Rotating before bounding: the Majorana–Hubbard model on a tree of eight sites

The γᵢ are Hermitian, with γᵢγⱼ + γⱼγᵢ = 2δᵢⱼ, and act on 16 states, of both fermion parities. A string is a Hermitian product such as iγ₁γ₂, and squares to 1. Enclose the lowest eigenvalue E₀ of
  (a) H = 3iγ₁γ₂ − iγ₂γ₃ + iγ₃γ₄ − iγ₄γ₅ + 3iγ₄γ₆ + 3iγ₆γ₇ + 3iγ₆γ₈ + γ₂γ₃γ₄γ₅ − γ₂γ₃γ₄γ₆
  (b) H = 3iγ₁γ₂ + iγ₂γ₃ + 2iγ₃γ₄ + iγ₄γ₅ + 2iγ₄γ₆ + 3iγ₆γ₇ + 3iγ₆γ₈ + 3γ₂γ₃γ₄γ₆

Bounds, including intermediate ones, are rounded outwards (lower ones down, upper ones up). Percentages come from the rounded numbers as printed.

(a) A sum Σ aP of mutually anticommuting strings squares to Σ a², so it is at least −√(Σ a²). Splitting the terms into such groups,
  3iγ₁γ₂ + γ₂γ₃γ₄γ₅ − γ₂γ₃γ₄γ₆ ≥ −√(9 + 1 + 1) = −√11
  iγ₃γ₄ − iγ₄γ₅ ≥ −√(1 + 1) = −√2
  3iγ₄γ₆ + 3iγ₆γ₇ + 3iγ₆γ₈ ≥ −√(9 + 9 + 9) = −3√3
  −iγ₂γ₃ ≥ −1
and E₀ ≥ −1 − √2 − 3√3 − √11 ≥ −10.9270.

A unitary U = exp(iθG/2) keeps the spectrum but changes this bound, so G and θ can be chosen to improve it. A string P that anticommutes with G becomes U†PU = cP + i·sPG, where c = cos θ and s = sin θ. G = iγ₁γ₃ with c = 0.96, s = 0.28 sends
  3iγ₁γ₂ → (72i/25)γ₁γ₂ + (21i/25)γ₂γ₃, −iγ₂γ₃ → −(24i/25)γ₂γ₃ + (7i/25)γ₁γ₂, iγ₃γ₄ → (24i/25)γ₃γ₄ + (7i/25)γ₁γ₄, γ₂γ₃γ₄γ₅ → 0.96γ₂γ₃γ₄γ₅ − 0.28γ₁γ₂γ₄γ₅, −γ₂γ₃γ₄γ₆ → −0.96γ₂γ₃γ₄γ₆ + 0.28γ₁γ₂γ₄γ₆
and gives H′ = (79i/25)γ₁γ₂ − (3i/25)γ₂γ₃ + (24i/25)γ₃γ₄ + (7i/25)γ₁γ₄ − iγ₄γ₅ + 3iγ₄γ₆ + 3iγ₆γ₇ + 3iγ₆γ₈ + 0.96γ₂γ₃γ₄γ₅ − 0.28γ₁γ₂γ₄γ₅ − 0.96γ₂γ₃γ₄γ₆ + 0.28γ₁γ₂γ₄γ₆.

Grouping again,
  (79i/25)γ₁γ₂ + (7i/25)γ₁γ₄ + 0.96γ₂γ₃γ₄γ₅ − 0.96γ₂γ₃γ₄γ₆ ≥ −3.451
  −(3i/25)γ₂γ₃ − 0.28γ₁γ₂γ₄γ₅ ≥ −0.305
  (24i/25)γ₃γ₄ − iγ₄γ₅ + 0.28γ₁γ₂γ₄γ₆ ≥ −1.415
  3iγ₄γ₆ + 3iγ₆γ₇ + 3iγ₆γ₈ ≥ −5.197
so E₀ ≥ −10.368.

For an upper bound, use the original H and start from the uniform mixture with iγ₂γ₃ = iγ₄γ₅ = 1, iγ₆γ₈ = −1. Apply U in turn for
  G = γ₁γ₃γ₄γ₅, c₁ = 3/5, s₁ = 4/5
  G = iγ₄γ₈, c₂ = 4/5, s₂ = 3/5
  G = iγ₇γ₈, c₃ = 21/29, s₃ = −20/29
  G = iγ₃γ₅, c₄ = 12/13, s₄ = −5/13
Only products of the fixed strings have nonzero means in the starting state, so ⟨iγ₁γ₂⟩ = −s₁ = −4/5, ⟨iγ₂γ₃⟩ = c₁c₄ = 36/65, ⟨iγ₃γ₄⟩ = c₂s₄ = −4/13, ⟨iγ₄γ₅⟩ = c₂c₄ = 48/65, ⟨iγ₄γ₆⟩ = −s₂ = −3/5, ⟨iγ₆γ₇⟩ = c₂s₃ = −16/29, ⟨iγ₆γ₈⟩ = −c₂c₃ = −84/145, ⟨γ₂γ₃γ₄γ₅⟩ = −c₁c₂ = −12/25, ⟨γ₂γ₃γ₄γ₆⟩ = c₁s₂c₄ = 108/325. This gives ⟨H⟩ = 3·(−4/5) − 36/65 − 4/13 − 48/65 + 3·(−3/5) + 3·(−16/29) + 3·(−84/145) − 12/25 − 108/325 ≤ −10.0054.

Hence −10.368 ≤ E₀ ≤ −10.0054, a gap of 3.6% of the trial energy's depth below the spectrum's mean (at 0). Numerically (uncertified) E₀ ≈ −10.1270, so the lower bound has 66% of the slack.

(b) Grouping the terms,
  3iγ₁γ₂ + iγ₂γ₃ ≥ −√(9 + 1) = −√10
  2iγ₃γ₄ + iγ₄γ₅ + 2iγ₄γ₆ ≥ −√(4 + 1 + 4) = −3
  3γ₂γ₃γ₄γ₆ + 3iγ₆γ₇ + 3iγ₆γ₈ ≥ −√(9 + 9 + 9) = −3√3
and E₀ ≥ −3 − 3√3 − √10 ≥ −11.3585.

G = γ₁γ₃γ₄γ₆ with c = 0.96, s = 0.28 sends
  3iγ₁γ₂ → (72i/25)γ₁γ₂ + 0.84γ₂γ₃γ₄γ₆, iγ₂γ₃ → (24i/25)γ₂γ₃ − 0.28γ₁γ₂γ₄γ₆, iγ₄γ₅ → (24i/25)γ₄γ₅ + 0.28γ₁γ₃γ₅γ₆, 3iγ₆γ₇ → (72i/25)γ₆γ₇ + 0.84γ₁γ₃γ₄γ₇, 3iγ₆γ₈ → (72i/25)γ₆γ₈ + 0.84γ₁γ₃γ₄γ₈, 3γ₂γ₃γ₄γ₆ → 2.88γ₂γ₃γ₄γ₆ − (21i/25)γ₁γ₂
and gives H′ = (51i/25)γ₁γ₂ + 3.72γ₂γ₃γ₄γ₆ + (24i/25)γ₂γ₃ − 0.28γ₁γ₂γ₄γ₆ + 2iγ₃γ₄ + (24i/25)γ₄γ₅ + 0.28γ₁γ₃γ₅γ₆ + 2iγ₄γ₆ + (72i/25)γ₆γ₇ + 0.84γ₁γ₃γ₄γ₇ + (72i/25)γ₆γ₈ + 0.84γ₁γ₃γ₄γ₈.

Grouping again,
  (51i/25)γ₁γ₂ + (24i/25)γ₂γ₃ + 0.84γ₁γ₃γ₄γ₇ + 0.84γ₁γ₃γ₄γ₈ ≥ −2.549
  2iγ₃γ₄ + (24i/25)γ₄γ₅ + 2iγ₄γ₆ + 0.28γ₁γ₃γ₅γ₆ ≥ −3
  −0.28γ₁γ₂γ₄γ₆ + 3.72γ₂γ₃γ₄γ₆ + (72i/25)γ₆γ₇ + (72i/25)γ₆γ₈ ≥ −5.524
so E₀ ≥ −11.073.

For an upper bound, use the original H and start from the uniform mixture with iγ₁γ₂ = iγ₃γ₄ = iγ₆γ₇ = −1. Apply U in turn for
  G = iγ₇γ₈, c₁ = 21/29, s₁ = 20/29
  G = γ₁γ₃γ₄γ₆, c₂ = 12/13, s₂ = −5/13
  G = iγ₃γ₆, c₃ = 12/13, s₃ = −5/13
  G = iγ₁γ₃, c₄ = 24/25, s₄ = −7/25
Then ⟨iγ₁γ₂⟩ = −c₂c₄ − s₂s₃s₄ = −3569/4225, ⟨iγ₂γ₃⟩ = −s₂s₃c₄ + c₂s₄ = −1692/4225, ⟨iγ₃γ₄⟩ = −c₃c₄ = −288/325, ⟨iγ₄γ₅⟩ = 0, ⟨iγ₄γ₆⟩ = s₃ = −5/13, ⟨iγ₆γ₇⟩ = −c₁c₂c₃ = −3024/4901, ⟨iγ₆γ₈⟩ = −s₁c₂c₃ = −2880/4901, ⟨γ₂γ₃γ₄γ₆⟩ = s₂c₄ − c₂s₃s₄ = −396/845. This gives ⟨H⟩ = 3·(−3569/4225) − 1692/4225 + 2·(−288/325) + 2·(−5/13) + 3·(−3024/4901) + 3·(−2880/4901) + 3·(−396/845) ≤ −10.4960.

Hence −11.073 ≤ E₀ ≤ −10.4960, a gap of 5.5% of the trial energy's depth below the spectrum's mean (at 0). Numerically E₀ ≈ −10.7200, so the lower bound has 61% of the slack.